Replacing the long-range repulsion in a C₁₂H₁₂ hydrocarbon with one square by a short-range lower bound

The molecule is C₁₂H₁₂, with the SMILES C=CC(C=C)=CC1=CC(=C)C1=C. Its 12 carbons, numbered in that order, have one π orbital each, and the 12 bonds are 1–2–3–4–5, 6–7–8–9–10, 11–12, 3–6, 7–11 and 9–11. The Hamiltonian is H = −Σ tᵢⱼhᵢⱼ + U Σ nᵢ↑nᵢ↓ + Σ Vᵢⱼ(nᵢ − 1)(nⱼ − 1), where hᵢⱼ = Σσ (c†ᵢσ cⱼσ + h.c.) hops along a bond. The hopping tᵢⱼ is 2.2 eV on 2–3, 3–4, 6–7, 7–11, 8–9 and 9–11, and 2.6 eV on the other bonds, with U = 11.26 eV. The geometry is idealized as flat, with bonds of 1.4 Å, regular rings, radial bonds from the rings and 120° angles in the chains; 1–2–3–4, 6–3–4–5, 2–3–6–7 and 3–6–7–11 are trans. The last sum has each pair of atoms once. At r Å apart, Vᵢⱼ is Ohno's form U/√(1 + (Ur/14.4)²) rounded to 0.01 eV, which at the shortest distances gives 7.59 eV at 1.40 Å, 6.11 eV at 1.98 Å and 5.25 eV at 2.425 Å.

E₀ is the lowest energy of this finite Pariser–Parr–Pople model with 12 π electrons. How much of the repulsion can a short-range model keep, while staying below it as an operator?

Bounds are rounded outwards (lower ones down, upper ones up), and the uniform repulsion W is rounded down. Errors come from the printed numbers.

Up to one-body terms the repulsion is ½Σᵢⱼ Vᵢⱼnᵢnⱼ, with Vᵢᵢ = U. Some of its rows are:
atom 1: 11.26, 7.59, 5.25, 3.67, 3.28, 4.68, 3.28, 2.65, 2.28, 1.87, 2.65, 2.46
atom 2: 7.59, 11.26, 7.59, 5.25, 4.68, 5.25, 3.67, 3.08, 2.50, 2.03, 2.79, 2.44
atom 3: 5.25, 7.59, 11.26, 7.59, 5.25, 7.59, 5.25, 4.30, 3.24, 2.50, 3.60, 2.93
atom 4: 3.67, 5.25, 7.59, 11.26, 7.59, 5.25, 4.68, 4.70, 3.31, 2.61, 3.30, 2.61
atom 5: 3.28, 4.68, 5.25, 7.59, 11.26, 3.67, 3.28, 3.38, 2.57, 2.15, 2.52, 2.09
atom 6: 4.68, 5.25, 7.59, 5.25, 3.67, 11.26, 7.59, 4.99, 3.98, 2.91, 4.99, 3.98

Put xᵢ = nᵢ − 1, so that Σxᵢ = 0; all eigenvalues below are on such neutral vectors. If V − W is positive semidefinite on them, dropping ½x·(V − W)x can only lower the energy. This is Onsager's argument, and it leaves the repulsion W and a one-body potential. The simpler model's ground state, tried in the full H, also gives an upper bound. A uniform on-site W can be as large as V's least eigenvalue, 1.681 eV, whose charge pattern is (0.07, −0.13, 0.27, −0.11, 0.05, −0.32, 0.50, −0.30, 0.40, −0.12, −0.49, 0.18). With W = 1.68 eV, the dropped term's mean in H's numerical ground state is spread over V's eigenvectors as follows.

eigenvalue v | ⟨x²⟩ along it | ½(v − 1.68)⟨x²⟩
1.681 | 0.6996 | 0.0003
1.938 | 0.6565 | 0.085
2.799 | 0.5293 | 0.296
3.214 | 0.6011 | 0.461
3.613 | 0.5844 | 0.565
4.463 | 0.5154 | 0.717
5.991 | 0.2713 | 0.585
8.536 | 0.1421 | 0.487
10.066 | 0.1615 | 0.677
11.049 | 0.0858 | 0.402
21.679 | 0.0378 | 0.378

A small semidefinite program then chooses, for each of three ranges, a W that is positive semidefinite on neutral vectors and makes that mean nearly least, and V − W ⪰ 0 is checked exactly after rounding. The longest-ranged W is not shown. The table has each entry where some W isn't 0.

atom or pair | V | W on-site | W up to one bond
1 | 11.26 | 5.51 | 6.26
2 | 11.26 | 0.36 | 5.30
3 | 11.26 | 1.24 | 3.61
4 | 11.26 | 1.65 | 2.89
5 | 11.26 | 4.81 | 4.74
6 | 11.26 | 1.93 | 3.92
7 | 11.26 | 0.71 | 3.50
8 | 11.26 | 3.74 | 3.36
9 | 11.26 | 0.06 | 3.81
10 | 11.26 | 5.02 | 6.06
11 | 11.26 | 0.52 | 2.87
12 | 11.26 | 5.17 | 4.90
1–2 | 7.59 | 0 | 2.40
2–3 | 7.59 | 0 | 1.37
3–4 | 7.59 | 0 | 1.08
3–6 | 7.59 | 0 | 0.67
4–5 | 7.59 | 0 | 0.51
6–7 | 7.59 | 0 | 1.43
7–8 | 7.59 | 0 | 0.55
7–11 | 7.59 | 0 | 0.67
8–9 | 7.59 | 0 | 0.67
9–10 | 7.59 | 0 | 1.71
9–11 | 7.59 | 0 | 0.90
11–12 | 7.59 | 0 | 0.67

Each interacting model's energy is certified by Barta's inequality in Lieb's cone of spin-reflection-positive states, in about 15 s. The best determinant found, which breaks spin symmetry with |n↑ − n↓| up to 0.26, gives −24.122 eV, which is 1.947 eV above the last row's upper bound. Errors are measured from that bound, as shares of this correlation energy.

W | largest eigenvalue of V − W | dropped term's mean in H's state | Σ⟨nᵢ↑nᵢ↓⟩ in the simpler model | E₀ ≥ | E₀ ≤ | lower bound's error
none (Hartree) | 21.68 | 8.252 | 3.00 | −36.295 | −23.803 | 525%
uniform on-site | 20.00 | 4.653 | 2.63 | −31.563 | −24.989 | 282%
on-site | 19.60 | 3.023 | 2.40 | −29.631 | −25.359 | 183%
up to one bond | 15.36 | 1.499 | 2.29 | −27.752 | −25.836 | 86%
up to two bonds | 9.63 | 0.742 | 2.21 | −26.870 | −26.000 | 41%
all of V | 0.00 | 0.000 | 2.14 | −26.070 | −26.069 | –

Cutting V off in the fluctuations x, while keeping the one-body potential, isn't safe. Taking U alone or U and the bonds' Vᵢⱼ as W leaves least eigenvalues of −9.58 and −10.59 eV in V − W, and gives energies of about −15.147 and −35.121 eV, the first of which is above E₀.